Quantum bond vibrations in an acyclic C₁₀H₁₂ skeleton

In a Su–Schrieffer–Heeger model without Coulomb terms, 10 π electrons in all, each of spin ½, move on 10 carbon atoms, bonded along 1–2–3–4–5–6, 3–9–10, 4–7–8. The one-electron matrix h has −t on each of the 9 bonds, and each t is the coordinate of its own untruncated oscillator, with the potential (t − 1)²/κ and the quantum ω. In units of an unstrained bond's hopping, κ = 1 and ω = 0.2. Enclose the ground energy E, counted from the free oscillators' zero-point energy.

Bounds are rounded outwards (lower ones down, upper ones up), and both terms of a bond's energy are rounded so as to lower it. The tables' gaps come from the printed numbers.

At t = 1, det(x + h) = (x − 1)²(x + 1)²(x³ + x² − 3x − 1)(x³ − x² − 3x + 1). The occupied Hückel levels are −2.170, −1.481, −1.000, −1.000, −0.311, which before rounding give −11.925. A Lewis structure that doubles 1–2, 3–4, 5–6, 7–8, 9–10, at t = 2, gives E ≤ −5·3 = −15.

At any geometry the electrons' energy is at least −tr|X|, with X = h − μ, and tr|X| ≤ tr(A + XA⁻¹X)/2 for every matrix A > 0. That is quadratic in the t's, so H lies above a set of softened harmonic oscillators. For μ = 0 and a diagonal A, each atom adds −A/2. A bond gains −ct², with c the mean of 1/A on its two atoms, and its ground energy is −c/(1 − κc) + (ω/2)(√(1 − κc) − 1).
A = 2.4, as in McClelland's bound, gives E ≥ −10·1.2 − 9(0.7143 + 0.0237) = −18.642. Better, take A = 1.9 on the four atoms with one bond, 2.5 on the four atoms with two bonds and 2.8 on the two atoms with three bonds:
four bonds of type 1–2: c = 44/95, 1 − κc = 51/95, energy −0.8628 − 0.0268
four bonds of type 2–3: c = 53/140, 1 − κc = 87/140, energy −0.6092 − 0.0212
one bond of type 3–3: c = 5/14, 1 − κc = 9/14, energy −0.5556 − 0.0199
So E ≥ −(4·1.9 + 4·2.5 + 2·2.8)/2 − 4·0.8896 − 4·0.6304 − 1·0.5755 = −18.2555.

From above, relaxing the bonds to t = 1 + κp, with p the bond order, moves the levels to −3.38, −2.41, −1.93, −1.93, −0.81, at an elastic cost of 4.571. From the unrounded levels, that determinant gives E ≤ −16.374, and mixing in states with one phonon and one electron–hole pair gives E ≤ −16.427 (20 ms). The unrounded levels' HOMO–LUMO gap goes from 0.622 to 1.628. The tables give upper minus lower bound relative to the upper bound's gain over Hückel, here 4.502. The choice A = |X|, with μ at the Fermi level, makes the inequality exact at one geometry. At the relaxed one its diagonal is 1.80, 2.27, 2.32, 2.32, 2.27, 1.80, 2.27, 1.80, 2.27, 1.80. The first two rows are worked above, and each later bound is a separate certificate with a full matrix A.
A | E ≥ | gap
a number | −18.642 | 49%
by number of bonds | −18.2555 | 41%
|X| with every t ≈ 1.66 | −132.122 | 2570%
|X| at the relaxed geometry | −16.704 | 6.2%
optimized (7 ms) | −16.695 | 6.0%

At the relaxed geometry the comparison potential touches the true one and is convex, so for classical nuclei that geometry is the global minimum (to 10⁻⁶ in energy). The optimized A leaves frequencies of 0.51, 0.55, 0.55, 0.57, 0.64, 0.75, 0.75, 0.76, 0.79 times ω. Against the determinant it loses 0.321, 2.5% of that in the potential's minimum and 97.5% in zero-point energy, while the phonon admixture gains 0.053. Uncertified:
bonds | Hückel p | relaxed t | mean t in the lower bound
1–2, 5–6, 7–8, 9–10 | 0.88 | 1.93 | 1.91
2–3, 3–9, 4–5, 4–7 | 0.45 | 1.35 | 1.37
3–4 | 0.64 | 1.78 | 1.71

one change | range of relaxed t | E ≥, relaxed A | E ≥, optimized A | E ≤ | gap
ω = 0.03 | as above | −16.424 | −16.424 | −16.382 | 0.94%
ω = 0.3 | as above | −16.868 | −16.850 | −16.452 | 8.8%
ω = 0.5 | as above | −17.197 | −17.149 | −16.496 | 14%
ω = 1 | as above | −18.020 | −17.852 | −16.589 | 27%
κ = 0.1 | 1.04 to 1.09 | −12.408 | −12.408 | −12.366 | 9.5%
κ = 0.2 | 1.09 to 1.18 | −12.889 | −12.888 | −12.810 | 8.8%
κ = 0.3 | 1.13 to 1.27 | −13.368 | −13.365 | −13.255 | 8.3%
κ = 1.2 | 1.40 to 2.13 | −17.657 | −17.648 | −17.350 | 5.5%
κ = 1.5 | 1.46 to 2.43 | −19.092 | −19.083 | −18.748 | 4.9%